Which parts of the repulsion open the window

Example 1: azete, in the valence orbitals of 6-31G

Azete (C₃H₃N, SMILES C1=CN=C1, with its heavy atoms numbered from the left). Its nuclei are fixed at these points, in Å:
C1 −0.756 0.672 0
C2 0.565 0.802 0
N 0.781 −0.717 0
C4 −0.488 −0.833 0
H5 −1.609 1.322 0
H6 1.31 1.572 0
H7 −1.087 −1.726 0
We keep 20 electrons in 19 localized RHF/6-31G valence orbitals, freeze 8 core electrons and leave out everything beyond the span of the intrinsic atomic orbitals (built on a minimal ANO-RCC basis). They are 10 filled and 9 empty valence.

H is the Hamiltonian in these orbitals, defined by its integrals rounded to doubles, and E₀ is its lowest singlet energy, in this finite basis and not the continuum. Energies are in millihartree, measured from the Hartree–Fock energy, rounded to −169.54789 hartree. Hartree–Fock means the solution that our iterations reach, which need not be the lowest. Bounds are proved, rounding errors included, and other numbers are only computed. The bounds are rounded outwards, and the windows between them come from the printed numbers. A solve can stop short of its optimum, usually by under 0.1 millihartree, so two solves of the same program can differ slightly.

A lower bound L comes from a semidefinite program that writes H − L as a sum of squares, plus terms that vanish at this electron number and spin. The P, Q and G conditions supply the squares O†O in which O is a sum of terms a_p a_q (P), of terms a†_p a†_q (Q), or of terms a†_p a_q and a constant (G). The T2′ condition supplies (C + u)†(C + u) + (C + v)(C + v)†, whose three-body parts cancel. Here C is a sum of cubic terms a†_p a_q a_r, and u and v are sums of single annihilators. The T1 condition supplies C†C + CC† with C a sum of terms a_p a_q a_r. For a singlet, T1 and T2′ each split by the spin of C, into a doublet and a quartet part. The quartet part of T2′ has no u or v, so it is plain T2. The dual program minimizes the energy over one- and two-electron density matrices that give the vanishing terms a zero mean and no allowed square a negative one. No real state need have these relaxed density matrices. A square's mean is a quadratic form in its coefficients, so each condition says that this form's matrix has no negative eigenvalue. To write it, we normal-order the terms with respect to Hartree–Fock, and count distinct products of spin-orbital operators as orthonormal.

In the tables of lower bounds, each row adds its own conditions to P, Q and G. T2′ there means its doublet part. Some rows restrict the index triples pqr of C, but not u and v. Occupied means filled in Hartree–Fock. Before the bound comes the lowest eigenvalue of the added matrix at the relaxed density matrices of P, Q and G (in the last row, of T1 and the T2 quartet at those of T2′), in thousandths. A negative eigenvalue is a violation, and any above −0.05 is shown as 0. Upper bounds come from selected-CI trial states of up to about a million determinants. For each state we try two or more choices of orbitals and starting point, suggested by a rough solve with the whole T2′ doublet, and keep the most promising. The number in brackets after each upper bound is the state's second-order perturbation correction, which estimates how far the bound is from the truth, unless the search has missed a lower state. Where a second-order correction has too many terms to sum, we estimate it from a random sample of them.

Write H as its Hartree–Fock energy plus F + V, where F is the Fock operator and V the repulsion, both normal-ordered with respect to Hartree–Fock. Without V the lower bound would be exact: the orbital energies have a gap of 441, and for any chemical potential μ in that gap, F − μ(N̂ − N) is a sum of squares, where N̂ counts the electrons and N is their number. To see what makes it inexact we now alter H, and let E₀ be the lowest singlet energy of each altered Hamiltonian.

First we replace V by λV, to see how fast each window opens. Second order (MP2) gives E₀ ≈ −231.8 λ². From the second table on, the exponent is the power of λ that the window follows since the table before, wherever both windows exceed 0.02.

At λ = 0.4, second order gives −37.1, and E₀ ≤ −39.482 (0.00).
conditions | T2′ triples | lowest eigenvalue | E₀ ≥ | window
P, Q and G alone | 0 | – | −51.614 | 12.132
T2′ with at least two indices occupied | 3700 | −4.3 | −41.123 | 1.641
T2′ in full | 6859 | −5.5 | −39.539 | 0.057
T2′, T1 and the T2 quartet | – | 0 | −39.539 | 0.057

At λ = 0.5, second order gives −58.0, and E₀ ≤ −62.871 (−0.01).
conditions | T2′ triples | lowest eigenvalue | E₀ ≥ | window | exponent
P, Q and G alone | 0 | – | −82.564 | 19.693 | 2.2
T2′ with at least two indices occupied | 3700 | −7.0 | −65.949 | 3.078 | 2.8
T2′ in full | 6859 | −9.0 | −63.018 | 0.147 | 4.2
T2′, T1 and the T2 quartet | – | 0 | −63.018 | 0.147 | 4.2

At λ = 0.7, second order gives −113.6, and E₀ ≤ −128.675 (−0.06).
conditions | T2′ triples | lowest eigenvalue | E₀ ≥ | window | exponent
P, Q and G alone | 0 | – | −170.981 | 42.306 | 2.3
T2′ with at least two indices occupied | 3700 | −15.4 | −137.475 | 8.800 | 3.1
T2′ in full | 6859 | −19.8 | −129.345 | 0.670 | 4.5
T2′, T1 and the T2 quartet | – | 0 | −129.345 | 0.670 | 4.5

At λ = 1, second order gives −231.8, and E₀ ≤ −285.836 (−0.47).
conditions | T2′ triples | lowest eigenvalue | E₀ ≥ | window | exponent
P, Q and G alone | 0 | – | −390.054 | 104.218 | 2.5
T2′ with at least two indices occupied | 3700 | −37.8 | −319.274 | 33.438 | 3.7
T2′ in full | 6859 | −49.3 | −289.842 | 4.006 | 5.0
T2′, T1 and the T2 quartet | – | 0 | −289.842 | 4.006 | 5.0

At λ = 1.3, second order gives −391.7, and E₀ ≤ −554.545 (−3.7).
conditions | T2′ triples | lowest eigenvalue | E₀ ≥ | window | exponent
P, Q and G alone | 0 | – | −777.068 | 222.523 | 2.9
T2′ with at least two indices occupied | 3700 | −76.0 | −664.727 | 110.182 | 4.5
T2′ in full | 6859 | −118.3 | −575.653 | 21.108 | 6.3
T2′, T1 and the T2 quartet | – | 0 | −575.653 | 21.108 | 6.3

Now we go back to the true F and V, but keep only some classes of V's terms. The class (pq|rs) holds the terms that move one electron from q to p and another from s to r, and their adjoints, where f is a filled orbital and e an empty one.
- (fe|fe): double excitations.
- (fe|ef): exchange between a hole and a particle.
- (ff|ee): attraction between a hole and a particle.
- (ff|ff): scattering of two holes.
- (ee|ee): scattering of two particles.
- (ff|fe): a hole making a particle–hole pair.
- (ee|fe): a particle making a particle–hole pair.
We start from the double excitations alone. Each round tries adding each other class, and keeps the addition that leaves the narrowest T2′ window. We never keep the attraction without both kinds of scattering, which balance it. Before each result we give the first-order change in energy, from the previous trial state. The count of electrons is for the new trial state.

Round 1.
added | first-order change | electrons in empty orbitals | E₀ ≤ | with P, Q and G, ≥ | window | lowest T2′ eigenvalue | with T2′, ≥ | window
nothing, so (fe|fe) alone | – | 0.217 | −228.75 (−0.11) | −302.31 | 73.56 | −28.6 | −228.93 | 0.18
(fe|ef) | 93.2 | 0.115 | −166.41 (−0.03) | −212.15 | 45.74 | −16.3 | −166.67 | 0.26
(ff|ee), (ff|ff) and (ee|ee) | −123.4 | 1.215 | −522.79 (−1.9) | −785.21 | 262.42 | −193.9 | −533.86 | 11.07
(ff|ff) | 64.4 | 0.131 | −181.31 (−0.03) | −201.67 | 20.36 | −4.4 | −183.21 | 1.90
(ee|ee) | 64.7 | 0.130 | −181.21 (−0.02) | −202.21 | 21.00 | −4.8 | −183.15 | 1.94
(ff|fe) | 0.0 | 0.246 | −239.06 (−0.31) | −364.06 | 125.00 | −49.6 | −240.99 | 1.93
(ee|fe) | 0.0 | 0.250 | −239.85 (−0.33) | −362.90 | 123.05 | −47.6 | −241.87 | 2.02
We add (fe|ef).

Round 2.
added | first-order change | electrons in empty orbitals | E₀ ≤ | with P, Q and G, ≥ | window | lowest T2′ eigenvalue | with T2′, ≥ | window
(ff|ee), (ff|ff) and (ee|ee) | −63.9 | 0.385 | −280.65 (−0.23) | −377.66 | 97.01 | −48.1 | −283.56 | 2.91
(ff|ff) | 34.4 | 0.077 | −139.10 (−0.01) | −152.76 | 13.66 | −2.9 | −139.91 | 0.81
(ee|ee) | 33.9 | 0.077 | −139.42 (−0.01) | −153.31 | 13.89 | −3.0 | −140.25 | 0.83
(ff|fe) | 0.0 | 0.123 | −170.34 (−0.09) | −234.24 | 63.90 | −20.5 | −171.30 | 0.96
(ee|fe) | 0.0 | 0.123 | −170.54 (−0.09) | −233.85 | 63.31 | −20.1 | −171.55 | 1.01
We add (ff|ff).

Round 3.
added | first-order change | electrons in empty orbitals | E₀ ≤ | with P, Q and G, ≥ | window | lowest T2′ eigenvalue | with T2′, ≥ | window
(ff|ee) and (ee|ee) | −66.2 | 0.385 | −280.65 (−0.23) | −377.66 | 97.01 | −48.1 | −283.56 | 2.91
(ee|ee) | 21.8 | 0.057 | −120.60 (0.00) | −126.42 | 5.82 | −1.6 | −121.40 | 0.80
(ff|fe) | 0.0 | 0.081 | −141.30 (−0.03) | −157.83 | 16.53 | −3.3 | −142.45 | 1.15
(ee|fe) | 0.0 | 0.081 | −141.41 (−0.03) | −158.66 | 17.25 | −3.5 | −142.64 | 1.23
We add (ee|ee).

Example 2: diaziridine, in the valence orbitals of 6-31G

The definitions and methods carry over from above, with every symbol now referring to this example.

Diaziridine (CH₄N₂, SMILES C1NN1, with its heavy atoms numbered from the left). Its nuclei are fixed at these points, in Å:
C 0 0 0.793
N2 −0.191 −0.698 −0.436
N3 0.191 0.698 −0.436
H4 −0.897 0.172 1.379
H5 0.897 −0.172 1.379
H6 0.616 −1.262 −0.705
H7 −0.616 1.262 −0.705
We keep 18 electrons in 16 localized RHF/6-31G valence orbitals, freeze 6 core electrons and leave out everything beyond the span of the intrinsic atomic orbitals (built on a minimal ANO-RCC basis). They are 9 filled and 7 empty valence.

Energies are in millihartree, measured from the Hartree–Fock energy, rounded to −148.90656 hartree.

In the tables of lower bounds, each row adds its own conditions to P, Q and G. Before the bound comes the lowest eigenvalue of the added matrix at the relaxed density matrices of P, Q and G, in thousandths.

Write H as its Hartree–Fock energy plus F + V, where F is the Fock operator and V the repulsion, both normal-ordered with respect to Hartree–Fock. Without V the lower bound would be exact: the orbital energies have a gap of 785, and for any chemical potential μ in that gap, F − μ(N̂ − N) is a sum of squares, where N̂ counts the electrons and N is their number.

First we raise the energy of every empty orbital in F by δ, which weakens the correlation. Let E₂ be the second-order (MP2) energy. From the second table on, the exponent is the power of E₂ that the window follows since the table before, wherever both windows exceed 0.02.

At δ = 3000, E₂ = −45.0 and E₀ ≤ −47.782 (0.00).
conditions | T2′ triples | lowest eigenvalue | E₀ ≥ | window
P, Q and G alone | 0 | – | −60.126 | 12.344
T2 quartet | – | −0.7 | −51.884 | 4.102
T2′ with a repeated index | 736 | −0.8 | −56.879 | 9.097
T2′ in full | 4096 | −2.0 | −47.805 | 0.023

At δ = 800, E₂ = −93.3 and E₀ ≤ −106.325 (0.00).
conditions | T2′ triples | lowest eigenvalue | E₀ ≥ | window | exponent
P, Q and G alone | 0 | – | −134.889 | 28.564 | 1.2
T2 quartet | – | −3.5 | −117.238 | 10.913 | 1.3
T2′ with a repeated index | 736 | −4.2 | −127.732 | 21.407 | 1.2
T2′ in full | 4096 | −9.9 | −106.560 | 0.235 | 3.2

At δ = 150, E₂ = −137.4 and E₀ ≤ −169.139 (−0.03).
conditions | T2′ triples | lowest eigenvalue | E₀ ≥ | window | exponent
P, Q and G alone | 0 | – | −217.244 | 48.105 | 1.3
T2 quartet | – | −8.5 | −191.062 | 21.923 | 1.8
T2′ with a repeated index | 736 | −10.1 | −206.237 | 37.098 | 1.4
T2′ in full | 4096 | −23.3 | −170.147 | 1.008 | 3.8

At δ = 0, E₂ = −154.4 and E₀ ≤ −196.860 (−0.06).
conditions | T2′ triples | lowest eigenvalue | E₀ ≥ | window | exponent
P, Q and G alone | 0 | – | −254.615 | 57.755 | 1.6
T2 quartet | – | −11.2 | −225.340 | 28.480 | 2.2
T2′ with a repeated index | 736 | −13.4 | −242.076 | 45.216 | 1.7
T2′ in full | 4096 | −31.9 | −198.512 | 1.652 | 4.2

At δ = −200, E₂ = −185.4 and E₀ ≤ −254.707 (−0.24).
conditions | T2′ triples | lowest eigenvalue | E₀ ≥ | window | exponent
P, Q and G alone | 0 | – | −336.086 | 81.379 | 1.9
T2 quartet | – | −17.5 | −301.720 | 47.013 | 2.7
T2′ with a repeated index | 736 | −20.2 | −320.619 | 65.912 | 2.1
T2′ in full | 4096 | −53.9 | −258.704 | 3.997 | 4.8

Now we go back to the true F and V, but keep only some classes of V's terms.
We start from all of them. Each round tries removing each class but the double excitations, and keeps the removal that leaves the narrowest T2′ window.

Round 1.
removed | first-order change | electrons in empty orbitals | E₀ ≤ | with P, Q and G, ≥ | window | lowest T2′ eigenvalue | with T2′, ≥ | window
(fe|ef) | −65.9 | 0.525 | −311.15 (−0.39) | −445.87 | 134.72 | −84.1 | −315.06 | 3.91
(ff|ee) | 277.1 | 0.039 | −86.30 (0.00) | −89.58 | 3.28 | −1.0 | −86.81 | 0.51
(ff|ff) and (ff|ee) | 203.0 | 0.054 | −100.55 (0.00) | −109.10 | 8.55 | −2.0 | −101.11 | 0.56
(ee|ee) and (ff|ee) | 205.7 | 0.053 | −99.59 (0.00) | −107.84 | 8.25 | −2.1 | −100.12 | 0.53
(ff|fe) | 2.7 | 0.250 | −206.48 (−0.11) | −331.40 | 124.92 | −81.7 | −212.12 | 5.64
(ee|fe) | 3.1 | 0.246 | −206.09 (−0.11) | −326.58 | 120.49 | −80.1 | −211.03 | 4.94
We remove (ff|ee).

Round 2.
removed | first-order change | electrons in empty orbitals | E₀ ≤ | with P, Q and G, ≥ | window | lowest T2′ eigenvalue | with T2′, ≥ | window
(fe|ef) | −13.9 | 0.057 | −103.93 (0.00) | −108.45 | 4.52 | −1.3 | −104.79 | 0.86
(ff|ff) | −12.0 | 0.054 | −100.55 (0.00) | −109.10 | 8.55 | −2.0 | −101.11 | 0.56
(ee|ee) | −11.4 | 0.053 | −99.59 (0.00) | −107.84 | 8.25 | −2.1 | −100.12 | 0.53
(ff|fe) | 0.4 | 0.040 | −87.07 (0.00) | −91.21 | 4.14 | −1.1 | −87.63 | 0.56
(ee|fe) | 0.3 | 0.040 | −87.13 (0.00) | −91.22 | 4.09 | −1.1 | −87.69 | 0.56
We remove (ee|ee).

Round 3.
removed | first-order change | electrons in empty orbitals | E₀ ≤ | with P, Q and G, ≥ | window | lowest T2′ eigenvalue | with T2′, ≥ | window
(fe|ef) | −18.0 | 0.080 | −123.16 (0.00) | −134.58 | 11.42 | −2.7 | −124.12 | 0.96
(ff|ff) | −16.4 | 0.078 | −120.00 (−0.01) | −150.38 | 30.38 | −11.6 | −120.33 | 0.33
(ff|fe) | 0.5 | 0.054 | −100.79 (0.00) | −111.00 | 10.21 | −2.3 | −101.39 | 0.60
(ee|fe) | 0.4 | 0.054 | −100.83 (0.00) | −110.67 | 9.84 | −2.3 | −101.39 | 0.56
We remove (ff|ff).

Round 4.
removed | first-order change | electrons in empty orbitals | E₀ ≤ | with P, Q and G, ≥ | window | lowest T2′ eigenvalue | with T2′, ≥ | window
(fe|ef) | −25.0 | 0.127 | −154.15 (−0.02) | −200.92 | 46.77 | −19.7 | −154.58 | 0.43
(ff|fe) | 0.9 | 0.082 | −122.11 (−0.01) | −161.43 | 39.32 | −15.4 | −122.62 | 0.51
(ee|fe) | 0.8 | 0.082 | −122.16 (−0.01) | −161.51 | 39.35 | −14.7 | −122.62 | 0.46
We remove (fe|ef).

Example 3: formyl cyanide with its C2–H bond stretched to 1.70 Å, in the valence orbitals of 6-31G

The definitions and methods carry over from above, with every symbol now referring to this example.

Formyl cyanide (C₂HNO, SMILES O=CC#N, with its heavy atoms numbered from the left), with its C2–H bond stretched from 1.11 to 1.70 Å. Its nuclei are fixed at these points, in Å:
O −0.403 −1.571 0
C2 0.38 −0.666 0
C3 0.037 0.739 0
N −0.192 1.861 0
H 2.064 −0.895 0
We keep 20 electrons in 17 localized RHF/6-31G valence orbitals, freeze 8 core electrons and leave out everything beyond the span of the intrinsic atomic orbitals (built on a minimal ANO-RCC basis). They are 10 filled and 7 empty valence.

Energies are in millihartree, measured from the Hartree–Fock energy, rounded to −205.38929 hartree.

In the tables of lower bounds, each row adds its own conditions to P, Q and G. Before the bound comes the lowest eigenvalue of the added matrix at the relaxed density matrices of P, Q and G, in thousandths.

Write H as its Hartree–Fock energy plus F + V, where F is the Fock operator and V the repulsion, both normal-ordered with respect to Hartree–Fock. Without V the lower bound would be exact: the orbital energies have a gap of 519, and for any chemical potential μ in that gap, F − μ(N̂ − N) is a sum of squares, where N̂ counts the electrons and N is their number.

First we replace V by λV, to see how fast each window opens. Second order (MP2) gives E₀ ≈ −261.0 λ². From the second table on, the exponent is the power of λ that the window follows since the table before, wherever both windows exceed 0.02.

At λ = 0.25, second order gives −16.3, and E₀ ≤ −16.558 (0.00).
conditions | T2′ triples | lowest eigenvalue | E₀ ≥ | window
P, Q and G alone | 0 | – | −19.514 | 2.956
T1 | – | −0.7 | −18.110 | 1.552
T2 quartet | – | −0.6 | −17.752 | 1.194
T2′ with at least two indices occupied | 3100 | −1.4 | −16.821 | 0.263
T2′ in full | 4913 | −1.8 | −16.569 | 0.011

At λ = 0.5, second order gives −65.2, and E₀ ≤ −67.966 (0.00).
conditions | T2′ triples | lowest eigenvalue | E₀ ≥ | window | exponent
P, Q and G alone | 0 | – | −81.027 | 13.061 | 2.1
T1 | – | −3.1 | −74.901 | 6.935 | 2.2
T2 quartet | – | −2.8 | −73.939 | 5.973 | 2.3
T2′ with at least two indices occupied | 3100 | −5.9 | −69.970 | 2.004 | 2.9
T2′ in full | 4913 | −8.0 | −68.121 | 0.155 | –

At λ = 0.75, second order gives −146.8, and E₀ ≤ −158.970 (−0.03).
conditions | T2′ triples | lowest eigenvalue | E₀ ≥ | window | exponent
P, Q and G alone | 0 | – | −192.969 | 33.999 | 2.4
T1 | – | −8.0 | −177.787 | 18.817 | 2.5
T2 quartet | – | −7.6 | −176.835 | 17.865 | 2.7
T2′ with at least two indices occupied | 3100 | −15.3 | −167.206 | 8.236 | 3.5
T2′ in full | 4913 | −20.9 | −159.935 | 0.965 | 4.5

At λ = 1, second order gives −261.0, and E₀ ≤ −298.585 (−0.19).
conditions | T2′ triples | lowest eigenvalue | E₀ ≥ | window | exponent
P, Q and G alone | 0 | – | −371.437 | 72.852 | 2.6
T1 | – | −17.7 | −341.664 | 43.079 | 2.9
T2 quartet | – | −16.2 | −342.865 | 44.280 | 3.2
T2′ with at least two indices occupied | 3100 | −32.4 | −324.606 | 26.021 | 4.0
T2′ in full | 4913 | −45.8 | −302.575 | 3.990 | 4.9

At λ = 1.25, second order gives −407.8, and E₀ ≤ −503.651 (−0.93).
conditions | T2′ triples | lowest eigenvalue | E₀ ≥ | window | exponent
P, Q and G alone | 0 | – | −649.282 | 145.631 | 3.1
T1 | – | −39.1 | −597.903 | 94.252 | 3.5
T2 quartet | – | −42.0 | −606.078 | 102.427 | 3.8
T2′ with at least two indices occupied | 3100 | −65.2 | −577.680 | 74.029 | 4.7
T2′ in full | 4913 | −99.6 | −518.439 | 14.788 | 5.9

Now we go back to the true F and V, but keep only some classes of V's terms.
We start from all of them. Each round tries removing each class but the double excitations, and keeps the removal that leaves the narrowest T2′ window.

Round 1.
removed | first-order change | electrons in empty orbitals | E₀ ≤ | with P, Q and G, ≥ | window | lowest T2′ eigenvalue | with T2′, ≥ | window
(fe|ef) | −154.2 | 1.701 | −665.54 (−3.0) | −994.54 | 329.00 | −248.5 | −693.69 | 28.15
(ff|ee) | 509.0 | 0.061 | −125.56 (0.00) | −129.78 | 4.22 | −1.3 | −126.51 | 0.95
(ff|ff) and (ff|ee) | 367.8 | 0.085 | −146.77 (−0.01) | −157.17 | 10.40 | −2.9 | −147.85 | 1.08
(ee|ee) and (ff|ee) | 369.6 | 0.083 | −145.26 (0.00) | −155.42 | 10.16 | −3.3 | −146.23 | 0.97
(ff|fe) | 19.3 | 0.456 | −302.68 (−0.19) | −439.92 | 137.24 | −86.9 | −311.34 | 8.66
(ee|fe) | 6.6 | 0.477 | −308.49 (−0.23) | −438.45 | 129.96 | −80.5 | −317.56 | 9.07
We remove (ff|ee).

Round 2.
removed | first-order change | electrons in empty orbitals | E₀ ≤ | with P, Q and G, ≥ | window | lowest T2′ eigenvalue | with T2′, ≥ | window
(fe|ef) | −29.7 | 0.107 | −167.27 (0.00) | −174.52 | 7.25 | −1.8 | −169.59 | 2.32
(ff|ff) | −17.7 | 0.085 | −146.77 (−0.01) | −157.17 | 10.40 | −2.9 | −147.85 | 1.08
(ee|ee) | −16.7 | 0.083 | −145.26 (0.00) | −155.42 | 10.16 | −3.3 | −146.23 | 0.97
(ff|fe) | 2.0 | 0.060 | −125.33 (0.00) | −130.33 | 5.00 | −1.3 | −126.29 | 0.96
(ee|fe) | 0.7 | 0.061 | −125.95 (0.00) | −130.93 | 4.98 | −1.4 | −126.96 | 1.01
We remove (ff|fe).

Round 3.
removed | first-order change | electrons in empty orbitals | E₀ ≤ | with P, Q and G, ≥ | window | lowest T2′ eigenvalue | with T2′, ≥ | window
(fe|ef) | −29.6 | 0.106 | −166.81 (0.00) | −175.57 | 8.76 | −1.9 | −169.41 | 2.60
(ff|ff) | −17.6 | 0.084 | −146.39 (0.00) | −157.86 | 11.47 | −3.0 | −147.41 | 1.02
(ee|ee) | −16.7 | 0.082 | −145.06 (0.00) | −157.12 | 12.06 | −3.4 | −146.07 | 1.01
(ee|fe) | 2.1 | 0.059 | −124.31 (0.00) | −128.17 | 3.86 | −1.2 | −125.04 | 0.73
We remove (ee|fe).

Round 4.
removed | first-order change | electrons in empty orbitals | E₀ ≤ | with P, Q and G, ≥ | window | lowest T2′ eigenvalue | with T2′, ≥ | window
(fe|ef) | −28.9 | 0.102 | −164.62 (0.00) | −170.93 | 6.31 | −1.6 | −166.44 | 1.82
(ff|ff) | −17.2 | 0.081 | −144.78 (0.00) | −154.05 | 9.27 | −2.9 | −145.56 | 0.78
(ee|ee) | −16.3 | 0.080 | −143.44 (0.00) | −152.83 | 9.39 | −3.1 | −144.17 | 0.73
We remove (ee|ee).